Weighted clusters for the transverse-field Ising antiferromagnet on the triangle-decorated body-centred cubic lattice, J = (1, 1), h = 0.8

Spins 1/2 with Pauli matrices X, Y, Z sit on the infinite body-centred cubic lattice with an extra site joined to both ends of every bond. Its 3D cell has five sites (A, B1 to B4), and A(1,0,0) is A shifted by (1,0,0) cells. Each cell's twelve bonds form two symmetry classes:
class 1, J₁ = 1: A–A(1,0,0), A–A(0,1,0), A–A(0,0,1), A–A(1,1,1) (original bonds, making a connected net)
class 2, J₂ = 1: A–B1, A–B1(0,0,−1), A–B2, A–B2(1,0,0), A–B3, A–B3(−1,−1,−1), A–B4, A–B4(0,1,0) (making a connected net)
H = Σ J ZᵢZⱼ − h Σ Xᵢ counts each bond once, with h = 0.8. Bound the ground-state energy per site, e.

Bounds are rounded outwards (lower ones down, upper ones up). Gaps and percentages come from the printed numbers.

Let z₁, z₂ be the means of ⟨ZZ⟩ over each class and x(A), x(B) those of ⟨X⟩ over each letter's sites. Then e = 0.8 z₁ + 1.6 z₂ − 0.16 x(A) − 0.64 x(B). A site's X term anticommutes with its half of its bonds, of norm 8 at an A site and 1 at a B site. Their squares add, so e ≥ −(1/5)√(0.8² + 8²) − (4/5)√(0.8² + 1²) ≥ −2.6325.

Any state bounds e from above. These repeat a unit along the given cell vectors, perhaps with commuting or disjoint gates on top, so that interval arithmetic can evaluate them on the infinite lattice.
optimized unit | repeated by | e ≤
ten unentangled spins | (1,1,0) (1,0,1) (0,1,1) | −1.448 + 10⁻⁶
ten spins with 24 commuting gates exp(−iθSᶻSᶻ), one a bond, in local axes | (1,1,0) (1,0,1) (0,1,1) | −1.4490
one 10-site cluster | (1,1,0) (1,0,1) (0,1,1) | −1.4486
one 16-site and four 1-site clusters joined by three 4-site gates | (1,2,1) (1,0,1) (1,0,−1) | −1.4489

For Anderson's cluster bound, spread one cell's total couplings, 4 for z₁, 8 for z₂, −0.8 for x(A) and −3.2 for x(B), over the matching terms in a cluster, to make an operator W. Averaged over its symmetry copies, ⟨W⟩ = 5e in the ground state, so e ≥ λ/5 for its lowest eigenvalue λ. The weights can be tuned, and other terms added with weights that cancel over equivalent places, since neither changes that average. These are six of 50 clusters tried with tuned weights, each the best trade-off of bound and simplicity in its size range, except V, picked as a weaker contrast:
I, A with four of its 16 neighbours: A, B2, A(−1,0,0), B2(1,0,0), A(1,0,0)
II, a class-1 square with two of its 50 neighbours: A, A(1,0,0), A(1,1,0), A(0,1,0), B2(1,0,0), B4(1,1,0)
III, a class-2 bond with seven of its 15 neighbours: A, B1, A(0,0,1), B2, A(−1,0,0), B2(1,0,0), A(1,0,0), B1(0,0,−1), A(0,0,−1)
IV, a class-1 square with six of its 50 neighbours: A, A(1,0,0), A(1,1,0), A(0,1,0), A(0,0,−1), A(1,1,1), B2(1,0,0), B4(0,1,0), B2(1,1,0), B4(1,1,0)
V, B1 with its two neighbours and eight further sites: B1, A, A(0,0,1), B1(0,0,1), B1(0,0,−1), A(−1,0,0), A(0,−1,0), A(−1,−1,0), A(1,0,1), A(0,1,1), A(1,1,1)
VI, a class-1 square with ten of its 50 neighbours: A, A(1,0,0), A(1,1,0), A(0,1,0), A(0,0,−1), A(1,1,1), B2(1,0,0), B4(0,1,0), B2(1,1,0), B4(1,1,0), B3, B1(0,0,−1), B3(0,0,−1), B1(1,1,0)

The table has certified lower bounds on e, with the number of free weights in brackets. The gap is from a row's best bound to the best trial state's energy, relative to that energy's magnitude, 1.4490.
cluster | sites | bonds by class | equal weights | tuned weights | added pair terms | added three-site terms | gap | seconds
I | 5 | 2+4 | −1.4634 | −1.4594 (2) | −1.4591 (4) | −1.4591 (6) | 0.70% | 0.1
II | 6 | 4+4 | −1.7338 | −1.4573 (4) | −1.4565 (8) | −1.4563 (17) | 0.50% | 0.3
III | 9 | 4+8 | −1.4637 | −1.4540 (2) | −1.4531 (4) | −1.4531 (6) | 0.28% | 0.5
IV | 10 | 8+8 | −1.7350 | −1.4548 (4) | −1.4536 (17) | −1.4533 (57) | 0.30% | 3
V | 11 | 13+4 | −2.0568 | −1.4588 (5) | −1.4547 (11) | −1.4546 (27) | 0.39% | 9
VI | 14 | 8+16 | −1.4553 | −1.4528 (2) | −1.4515 (13) | not run | 0.17% | 23
On VI, tuned weights close 40% of the gap from −1.4553 and added pair terms 21%.

Number the sites of II from 1 to 6. Each row's terms share its weight evenly.
for | terms | equal weight | mean in a ground state of that W | tuned weight
z₁ | 1–2, 2–3 | 2 | 0.971 | 3.9
z₁ | 1–4, 3–4 | 2 | −0.986 | 0.1
z₂ | 1–5, 3–6 | 4 | −0.916 | 4
z₂ | 2–5, 2–6 | 4 | −0.912 | 4
x(A) | 1, 3 | −0.4 | 0.126 | −0.3
x(A) | 2 | −0.2 | 0.176 | −0.5
x(A) | 4 | −0.2 | 0.105 | 0
x(B) | 5, 6 | −3.2 | 0.382 | −3.2
Equal weights let z₁ be −0.986 on 1–4 but 0.971 on the equivalent 1–2. Tuning gives these two terms the weights 0.050 and 2.0, and both means become −0.932 in a mixture of the tuned W's lowest states. With these rounded weights, interval Cholesky factorization proves W ≥ −7.2884, so e ≥ −1.4577. The table's −1.4573 comes from a separate certificate, with the weights tuned to seven decimals.

The best lower bound is the table's entry for VI with added pair terms, whose certificate isn't printed. So −1.4515 ≤ e ≤ −1.4490.
uncertified mean | optimum of cluster VI | best trial state | difference × coefficient in e
z₁ | −0.9701 | −0.9860 | −0.0127
z₂ | −0.0090 | −0.0014 | 0.0122
x(A) | 0.1443 | 0.1127 | 0.0051
x(B) | 0.9968 | 0.9998 | −0.0019
The last column adds up to 0.0027, which differs from cluster VI's gap of 0.0025 owing to rounding.

Retuning cluster III, without added terms, at other values of h gives these bounds, beside its uncertified means:
h | e ≥ | z₁ | z₂ | x(A) | x(B)
0.2 | −0.9615 | −0.99 | −0.01 | 0.07 | 1.00
0.4 | −1.1245 | −0.98 | −0.01 | 0.11 | 0.99
0.6 | −1.2887 | −0.97 | −0.01 | 0.15 | 0.99
1 | −1.6206 | −0.94 | −0.02 | 0.21 | 0.99
1.2 | −1.7883 | −0.93 | −0.02 | 0.24 | 0.99
1.6 | −2.1274 | −0.89 | −0.03 | 0.31 | 0.99
Used as a trial state at another h, the original ground state has energy e + (−0.2 x(A) − 0.8 x(B))(h − 0.8), which can't be below that row's bound. Since e ≤ −1.4490, h = 1.6 gives 0.2 x(A) + 0.8 x(B) ≤ (−2.1274 + 1.4490)/(−0.8) ≤ 0.848 and h = 0.2 gives 0.2 x(A) + 0.8 x(B) ≥ (−0.9615 + 1.4490)/0.6 ≥ 0.812.